A donor with mass ratio 0.25 in a magnetic field of 5, m = −1, odd in z: a lower bound from the local energy, built term by term

An electron moves at distance r from a charge 1 fixed at the origin, and at distance ρ from the z axis. Its mass is 0.25 along z and 1 across, so throughout, the z terms of ∇² and of products of gradients are divided by 0.25. A magnetic field of strength 5 is parallel to z. In the symmetric gauge, and with spin left out, it adds 5²/8 times the squared distance from the axis, and 5/2 times the angular momentum about it. E is the lowest level with angular momentum −1 about the z axis that is odd in z. In the crystal's effective atomic units
  H = −∇²/2 + V, with V = −1/r − 5/2 + 25ρ²/8.
A large variational calculation gives E ≈ 2.39108 (computed), and the continuum for this symmetry starts at 2.5. The task is to prove a lower bound without a basis set.

The configurations are 0 ≤ ρ ≤ r. The lowest state is unique and has no nodes beyond those that its symmetry forces, so it is χ times a function of r and ρ, where χ = (x − iy)z. As ∇²χ = 0, ∇²(χf) = χΔf, where Δf = ∇²f + 2∇χ·∇f/χ. Then
  |∇r|² = 4 − 3ρ²/r², |∇ρ|² = 1, ∇r·∇ρ = ρ/r, Δr = 12/r + 3ρ²/r³, Δρ = 3/ρ.

The local energy of φ = χ exp(−S) is
  W = Hφ/φ = V + ΔS/2 − |∇S|²/2.
For any state ψ of this form, integration by parts gives ⟨ψ|H − W|ψ⟩ = ∫|∇ψ − ψ∇φ/φ|²/2 ≥ 0, so E ≥ inf W (Barta's inequality). Here S must be finite inside the region. It may have cusps, but no kink across a surface, which would add a delta function to W. W is concave in the coefficients of S, so optimizing them is a convex problem with one constraint for each configuration, and only a few constraints are active. Adding a multiple of f to S changes W at the rate Δf/2 − ∇S·∇f. It can raise the best bound by at most its coefficient times the sum of these rates, weighted by the active constraints' Lagrange multipliers. Limits are for ε → 0⁺. Where W diverges, the constraint is that its leading coefficient is not negative, and the rates are those of that coefficient. The rates use the printed coefficients. Multipliers and optimized values are only computed. The multipliers add up to 1, apart from those where W diverges, and negligible ones are left out. “Proved” means that W ≥ the bound, with its denominators cleared, was verified rigorously for all configurations by Bernstein subdivision. Proved bounds are rounded down, and the gaps and their percentages come from the bounds and E as printed.

Start with S = αr, for which
  W = (6α − 1)/r + 3αρ²/(2r³) − 2α² − 5/2 + 3α²ρ²/(2r²) + 25ρ²/8.
With α = 0.2, E ≥ −2.6 is proved, which leaves a gap of 5.0 to the computed E.
At the optimum, the active constraints are:
  (1) r = 5, ρ = 0 (along the axis): W = −2α² + 1.2α − 2.7, multiplier 0.56
  (2) r = 1/ε, ρ = 0 (far away, along the axis): W → −2α² − 5/2, multiplier 0.44
Constraint (1) lies on ρ = 0, where
  W = (6α − 1)/r − 2α² − 5/2.

Each new term comes from a scan of simple ones, with constants sized from the variational wave function. Every candidate in turn is added, with all the coefficients roughly optimized, and one is picked by how much of the gap it closes, with a penalty for a long Δf. The other candidates shown are sampled afterwards, favouring those that gain, but leaving out any that beat it or nearly tie. Pairs of the candidates shown are tried too, though some may be skipped. A pair is kept only if it looks clearly better than those tried that include the term picked and have no tiny coefficient. The search also tries dropping a term that it added earlier, or changing any constant in it. These tries are reported only when they are adopted.

Round 1. About 60 candidates are tried for a term βf, including these:
  f = ρ², Δf = 8.
  f = ρ⁴/(5 + r)³, Δf = 24ρ²/(5 + r)³ − 60ρ⁴/(r(5 + r)⁴) − 9ρ⁶/(r³(5 + r)⁴) − 36ρ⁶/(r²(5 + r)⁵) + 48ρ⁴/(5 + r)⁵.
  f = ρ²/(2 + ρ²), Δf = 32/(2 + ρ²)³.
  f = ρ²/(r(20 + r)), Δf = 8/(r(20 + r)) − 8ρ²/(r³(20 + r)) − 9ρ⁴/(r⁵(20 + r)) − 8ρ²/(r²(20 + r)²) − 9ρ⁴/(r⁴(20 + r)²) + 8ρ²/(r(20 + r)³) − 6ρ⁴/(r³(20 + r)³).
With all the coefficients optimized again:
  f | rates at (1), (2) | weighted sum | best β | bound
  ρ² | 4, 4 | 4 | 1.2 | 2.30
  ρ⁴/(5 + r)³ | 0, 0 | 0 | no gain (meaning under about 1% of what is left to gain)
  ρ²/(2 + ρ²) | 2, 2 | 2 | 3.7 | 1.16
  ρ²/(r(20 + r)) | 0.032, 0 | 0.018 | no gain
Keep ρ², so that S = αr + βρ².
With β = 1.214 and α = 0.17, E ≥ 2.298 is proved, which leaves a gap of 0.093.
At the optimum, the active constraints are:
  (1) r = 1/ε, ρ = 0 (far away, along the axis): W → −2α² + 4β − 5/2, multiplier 0.65
  (2) r = 1.5, ρ = 1.5 (perpendicular to the axis): W = −α²/2 − 3αβ − 9β²/2 + 5α + 4β + 371/96, multiplier 0.35
Constraint (2) lies on r = ρ, where
  W = (15α − 2)/(2ρ) + 4β − 5/2 + 25ρ²/8 − (α + 2βρ)²/2.

Round 2. About 60 candidates are tried for a term γf, including these:
  f = ln(2 + ρ²), Δf = 8/(2 + ρ²) − 4ρ²/(2 + ρ²)².
  f = ρ³/r, Δf = 15ρ/r − 10ρ³/r³ − 9ρ⁵/r⁵.
  f = ln(1 + ρ²), Δf = 8/(1 + ρ²) − 4ρ²/(1 + ρ²)².
  f = ρ²/(20 + r²), Δf = 8/(20 + r²) − 40ρ²/(20 + r²)² + 32r²ρ²/(20 + r²)³ − 24ρ⁴/(20 + r²)³.
  f = rρ²/(2 + r), Δf = 8r/(2 + r) + 16ρ²/(r(2 + r)) + 3ρ⁴/(r³(2 + r)) + 3ρ⁴/(r²(2 + r)²) − 24ρ²/(2 + r)² + 8rρ²/(2 + r)³ − 6ρ⁴/(r(2 + r)³).
With all the coefficients optimized again:
  f | rates at (1), (2) | weighted sum | best γ | bound
  ln(2 + ρ²) | 2, −2.0 | 0.6 | 0.12 | 2.345
  ρ³/r | 0, −13 | −4.6 | −0.055 | 2.363
  ln(1 + ρ²) | 4, −2.7 | 1.7 | 0.048 | 2.345
  ρ²/(20 + r²) | 0, −0.37 | −0.13 | −0.66 | 2.356
  rρ²/(2 + r) | 4, −2.4 | 1.8 | 0.076 | 2.353
Keep ρ³/r, so that S = αr + βρ² + γρ³/r.
With γ = −0.05, β = 1.242 and α = 0.23, E ≥ 2.362 is proved, which leaves a gap of 0.029.
At the optimum, the active constraints are:
  (1) r = 3.3, ρ = 1 (at 18° to the axis): multiplier 0.8
  (2) r = 1/ε, ρ = 0 (far away, along the axis): W → −2α² + 4β − 5/2, multiplier 0.2

Round 3. About 60 candidates are tried for a term δf, including these:
  f = ρ⁴/(2 + r)³, Δf = 24ρ²/(2 + r)³ − 60ρ⁴/(r(2 + r)⁴) − 9ρ⁶/(r³(2 + r)⁴) − 36ρ⁶/(r²(2 + r)⁵) + 48ρ⁴/(2 + r)⁵.
  f = ρ²/(0.3 + ρ²), Δf = 720/(3 + 10ρ²)³.
  f = ln(0.3 + ρ), Δf = 3/(ρ(0.3 + ρ)) − 1/(0.3 + ρ)². It makes εW → 5δ at r = 5 + ε, ρ = ε, so δ ≥ 0.
  f = ρ²/(r(20 + r)).
  f = ρ²/(20 + r²).
  f = ρ³/(5 + r)², Δf = 15ρ/(5 + r)² − 36ρ³/(r(5 + r)³) − 6ρ⁵/(r³(5 + r)³) − 18ρ⁵/(r²(5 + r)⁴) + 24ρ³/(5 + r)⁴.
With all the coefficients optimized again:
  f | rates at (1), (2) | weighted sum | best δ | bound
  ρ⁴/(2 + r)³ | 0.013, 0 | 0.010 | 0.51 | 2.3675
  ρ²/(0.3 + ρ²) | −0.73, 13 | 2.0 | 0.0023 | 2.3640
  ln(0.3 + ρ) | −1.1, +∞ | +∞ | 0.0015 | 2.3637
  ρ²/(r(20 + r)) | −0.012, 0 | −0.0096 | −1.9 | 2.3783
  ρ²/(20 + r²) | −0.037, 0 | −0.030 | −0.69 | 2.3810
  ρ³/(5 + r)² | −0.0021, 0 | −0.0017 | −1.3 | 2.3641
Keep ρ²/(20 + r²), so that S = αr + βρ² + γρ³/r + δρ²/(20 + r²).
With δ = −0.7, γ = −0.009, β = 1.246 and α = 0.227, E ≥ 2.3809 is proved, which leaves a gap of 0.010.
At the optimum, the active constraints are:
  (1) r = 4.39, ρ = 0.87 (at 11° to the axis): multiplier 0.957
  (2) r = 1/ε, ρ = 0 (far away, along the axis): W → −2α² + 4β − 5/2, multiplier 0.04
  (3) r = 4.6, ρ = 4.6 (perpendicular to the axis): multiplier 0.003

Round 4. About 55 candidates are tried for a term ηf, including these:
  f = ln(50 + r²), Δf = 32/(50 + r²) − 16r²/(50 + r²)² + 12ρ²/(50 + r²)².
  f = r²/(20 + r²), Δf = 160(80 + 3ρ²)/(20 + r²)³.
  f = ρ⁴/(20 + r²), Δf = 24ρ²/(20 + r²) − 48ρ⁴/(20 + r²)² + 32r²ρ⁴/(20 + r²)³ − 24ρ⁶/(20 + r²)³.
  f = ρ⁶/r⁵, Δf = 48ρ⁴/r⁵ − 105ρ⁸/r⁹.
  f = ln(50 + r² − ρ²), Δf = 24/(50 + r² − ρ²) − 16r²/(50 + r² − ρ²)² + 16ρ²/(50 + r² − ρ²)².
With all the coefficients optimized again:
  f | rates at (1), (2), (3) | weighted sum | best η | bound
  ln(50 + r²) | 0.033, 0, −1.3 | 0.028 | 0.29 | 2.3864
  r²/(20 + r²) | −0.041, 0, −1.1 | −0.043 | −0.064 | 2.3831
  ρ⁴/(20 + r²) | 0.083, 0, −81 | −0.16 | −0.022 | 2.3823
  ρ⁶/r⁵ | 0.0048, 0, −18 | −0.049 | −0.061 | 2.3825
  ln(50 + r² − ρ²) | 0.030, 0, 0.24 | 0.029 | 0.29 | 2.3867
Keep ln(50 + r² − ρ²), so that S = αr + βρ² + γρ³/r + δρ²/(20 + r²) + η ln(50 + r² − ρ²).
With η = 0.3, δ = −0.6, γ = −0.0066, β = 1.2474 and α = 0.177, E ≥ 2.3864 is proved, which leaves a gap of 0.0047.
At the optimum, the active constraints are:
  (1) r = 6.49, ρ = 0.85 (at 8° to the axis): multiplier 0.838
  (2) r = 2.2, ρ = 0.9 (at 24° to the axis): multiplier 0.16
  (3) r = 5.4, ρ = 5.4 (perpendicular to the axis): multiplier 0.002

Round 5. About 55 candidates are tried for a term ζf, including these:
  f = ln(200 + r²), Δf = 32/(200 + r²) − 16r²/(200 + r²)² + 12ρ²/(200 + r²)².
  f = ln(5 + r), Δf = 12/(r(5 + r)) + 3ρ²/(r³(5 + r)) − 4/(5 + r)² + 3ρ²/(r²(5 + r)²).
  f = ρ⁶/r⁵.
  f = rρ²/(20 + r), Δf = 8r/(20 + r) + 16ρ²/(r(20 + r)) + 3ρ⁴/(r³(20 + r)) + 3ρ⁴/(r²(20 + r)²) − 24ρ²/(20 + r)² + 8rρ²/(20 + r)³ − 6ρ⁴/(r(20 + r)³).
With all the coefficients optimized again:
  f | rates at (1), (2), (3) | weighted sum | best ζ | bound
  ln(200 + r²) | −0.0011, 0.043, −0.57 | 0.0048 | 0.29 | 2.3877
  ln(5 + r) | −0.034, 0.14, −1.2 | −0.0085 | −0.21 | 2.3880
  ρ⁶/r⁵ | 0.00062, 0.17, −19 | −0.010 | no gain
  rρ²/(20 + r) | 0.094, 0.057, −41 | 0.0059 | no gain
Keep ln(5 + r), so that S = αr + βρ² + γρ³/r + δρ²/(20 + r²) + η ln(50 + r² − ρ²) + ζ ln(5 + r).
With ζ = −0.2, η = 0.15, δ = −0.62, γ = −0.007, β = 1.24586 and α = 0.2185, E ≥ 2.3879 is proved, which leaves a gap of 0.0032.
At the optimum, the active constraints are:
  (1) r = 7.66, ρ = 0.88 (at 7° to the axis): multiplier 0.707
  (2) r = 2.39, ρ = 0.85 (at 21° to the axis): multiplier 0.27
  (3) r = 1/ε, ρ = 0 (far away, along the axis): W → −2α² + 4β − 5/2, multiplier 0.02
  (4) r = 5, ρ = 5 (perpendicular to the axis): multiplier 0.003

Round 6. About 50 candidates are tried for a term κf, including these:
  f = ρ⁴/(r³(2 + r)), Δf = 24ρ²/(r³(2 + r)) − 12ρ⁴/(r⁵(2 + r)) − 45ρ⁶/(r⁷(2 + r)) + 4ρ⁴/(r⁴(2 + r)²) − 21ρ⁶/(r⁶(2 + r)²) + 8ρ⁴/(r³(2 + r)³) − 6ρ⁶/(r⁵(2 + r)³).
  f = ρ⁴/(5 + r)³.
  f = ρ²/(r(2 + r)), Δf = 8/(r(2 + r)) − 8ρ²/(r³(2 + r)) − 9ρ⁴/(r⁵(2 + r)) − 8ρ²/(r²(2 + r)²) − 9ρ⁴/(r⁴(2 + r)²) + 8ρ²/(r(2 + r)³) − 6ρ⁴/(r³(2 + r)³).
  f = ln(20 + r² − ρ²), Δf = 8(60 + r² − ρ²)/(20 + r² − ρ²)².
  f = ρ⁴/(2 + r)³.
  f = r²/(20 + r²).
With all the coefficients optimized again:
  f | rates at (1), (2), (3), (4) | weighted sum | best κ | bound
  ρ⁴/(r³(2 + r)) | 0.00083, 0.065, 0, −1.1 | 0.015 | 0.013 | 2.3882
  ρ⁴/(5 + r)³ | 0.0017, 0.0075, 0, −4.0 | −0.0088 | −0.13 | 2.3887
  ρ²/(r(2 + r)) | 0.0037, 0.029, 0, −0.80 | 0.0080 | 0.021 | 2.3882
  ln(20 + r² − ρ²) | −0.0972, 0.277, 0, 0.6 | 0.0079 | 0.036 | 2.3882
  ρ⁴/(2 + r)³ | 0.0038, 0.036, 0, −9.2 | −0.015 | −0.093 | 2.3886
  r²/(20 + r²) | −0.043, 0.17, 0, −1.1 | 0.012 | 0.031 | 2.3883
Keep ρ⁴/(5 + r)³, so that S = αr + βρ² + γρ³/r + δρ²/(20 + r²) + η ln(50 + r² − ρ²) + ζ ln(5 + r) + κρ⁴/(5 + r)³.
With κ = −0.13, ζ = −0.21, η = 0.16, δ = −0.66, γ = −0.0024, β = 1.2459 and α = 0.2176, E ≥ 2.3887 is proved, which leaves a gap of 0.0024.

In all, S = 0.2176r + 1.2459ρ² − 0.0024ρ³/r − 0.66ρ²/(20 + r²) + 0.16 ln(50 + r² − ρ²) − 0.21 ln(5 + r) − 0.13ρ⁴/(5 + r)³
gives E ≥ 2.3887. The gap is 0.048% of the first one, and 2.2% of the binding energy. Optimized, all the terms give 2.3887, and leaving out one that was added earlier would give:
  without ρ²: −2.5
  without ρ³/r: 2.3886
  without ρ²/(20 + r²): 2.3786
  without ln(50 + r² − ρ²): 2.3833
  without ln(5 + r): 2.3874